Adsorbed layer on the triangular lattice, with V₁, V₂ and W

The infinite triangular lattice consists of the integer points (x, y), with metric R² = x² + xy + y². Each site has an occupation n = 0 or 1, and H = Σ V nᵢnⱼ + Σ W nᵢnⱼnₖ, counting each pair once, with couplings labelled by symmetry class. The particles model adatoms on the fcc hollow sites of a (111) face, ignoring any lower symmetry of the substrate. W acts on every image of the straight row (0,0), (1,0), (2,0) (3 per site).

class | R² | example | pairs per site
1 | 1 | (0,0) to (1,0) | 3
2 | 3 | (0,0) to (1,1) | 3

Bound the least energy per site E₀ at each coverage θ from 0 to 1/2, for (V₁, V₂, W) = (10, 6, 3) and (4, 2, 1).

With spatial averages θ = ⟨n⟩, P = ⟨nᵢnⱼ⟩ and T = ⟨nᵢnⱼnₖ⟩, the energy per site is E = 3V₁P₁ + 3V₂P₂ + 3WT. An inequality that holds in every state of a small cluster can be averaged over all the cluster's symmetry images. That makes it a linear constraint on these moments in any configuration, periodic or not. Below, a, b, c, … are the values on a cluster's sites, in order, and brackets give the classes of their pairs. Coexisting domains of two structures attain the chord between their points (θ, E). Kanamori's method proves a chord to be E₀ by writing E minus the chord as a sum of nonnegative terms.

For (10, 6, 3), E = 30P₁ + 18P₂ + 9T. A search of periodic cells suggests these structures, with moments (θ, P₁, P₂, T):
I: the empty lattice; (0, 0, 0, 0); E = 0
II: particles only at (0,0), with periods (2,0), (0,2) (4-site 2×2 cell); (1/4, 0, 0, 0); E = 0
III: particles only where 2x − y ≡ 0, 2 mod 6 (6-site cell); (1/3, 1/18, 1/18, 0); E = 8/3
IV: particles only where 5x − y ≡ 0, 1, 3, 4, 6, 13 mod 15 (15-site cell); (2/5, 2/15, 1/15, 0); E = 26/5
V: particles only where y ≡ 0 mod 2 (2-site cell); (1/2, 1/6, 1/6, 1/6); E = 19/2

Chord I–II is exact, as E = 30P₁ + 18P₂ + 9T ≥ 0.
On the centred triangle a (1,−1), b (−1,0), c (0,0), d (0,1) [ac, bc, cd in class 1; ab, ad, bd in 2], the integer N = a+b+c+d has ⟨N⟩ = 4θ and ⟨N²⟩ = 4θ + 6P₁ + 6P₂, so (N−1)(N−2) ≥ 0 gives L₁ = 1 − 4θ + 3P₁ + 3P₂ ≥ 0.
On the rhombus a (0,0), b (1,0), c (0,1), d (1,1) [ab, ac, bc, bd, cd in 1; ad in 2], N = a+b+c+d has ⟨N⟩ = 4θ and ⟨N²⟩ = 4θ + 10P₁ + 2P₂, so (N−1)(N−2) ≥ 0 gives L₂ = 1 − 4θ + 5P₁ + P₂ ≥ 0.
Chord II–III is exact, as E − (32θ − 8) = 5L₁ + 3L₂ + 9T ≥ 0.
On the centred hexagon a (1,0), b (2,0), c (0,1), d (1,1), e (2,1), f (0,2), g (1,2), add these lines, whose means follow the arrows:
  −2(a + b + c + e + f + g) − 3d → −15θ
  ab + ac + ad + bd + be + cd + cf + de + df + dg + eg + fg → 12P₁
  ae + af + bc + bg + cg + ef → 6P₂
  adg + bdf + cde → 3T
Over 2⁷ states the least sum is −4, so L₃ = 4 − 15θ + 12P₁ + 6P₂ + 3T ≥ 0.
Chord III–IV is exact, as E − (38θ − 10) = 2L₁ + 2L₃ + 3T ≥ 0.
On the sites of L₃, add:
  −d − 2(a + b + c + e + f + g) → −13θ
  ab + ac + be + cf + eg + fg → 6P₁
  ae + af + bc + bg + cg + ef → 6P₂
  adg + bdf + cde → 3T
Over 2⁷ states the least sum is −4, so L₄ = 4 − 13θ + 6P₁ + 6P₂ + 3T ≥ 0.
Chord IV–V is exact, as E − (43θ − 12) = 2L₃ + L₄ ≥ 0.

So at chemical potential μ the ground state has θ = 1/4 for 0 < μ < 32, θ = 1/3 for 32 < μ < 38 and θ = 2/5 for 38 < μ < 43. A linear program at fixed θ also bounds E₀, starting from the range that the one-site moment leaves each term alone (Fréchet's inequalities). The table gives its bound at the θ of II, III, IV and V as larger clusters are admitted, and the worst gap there, relative to the 29/8 by which V beats a random arrangement with the same θ, which has E = 105/8.

θ | 1/4 | 1/3 | 2/5 | 1/2 | gap
each term alone (Fréchet) | 0 | 0 | 0 | 0 | 262%
plus L on ≤ 4 sites | 0 | 8/3 | 24/5 | 8 | 41%
plus L on ≤ 7 sites | 0 | 8/3 | 26/5 | 19/2 | 0

For (4, 2, 1), E = 12P₁ + 6P₂ + 3T. The candidates are:
I: θ = 0, E = 0
II: θ = 1/4, E = 0
III: θ = 1/3, E = 1
V: θ = 1/2, E = 7/2

Chord I–II is exact, as E = 12P₁ + 6P₂ + 3T ≥ 0.
Chord II–III is exact, as E − (12θ − 3) = (3/2)L₁ + (3/2)L₂ + 3T ≥ 0.
Chord III–V is exact, as E − (15θ − 4) = L₃ ≥ 0.
So θ = 1/4 for 0 < μ < 12 and θ = 1/3 for 12 < μ < 15. At θ = 1/2 the linear program's bound, with Fréchet's inequalities always kept, drops from 7/2 to 27/8 without L₃. No other single L matters there.

The searches whose results were kept took 0.2 s, with candidate clusters and inequalities already listed.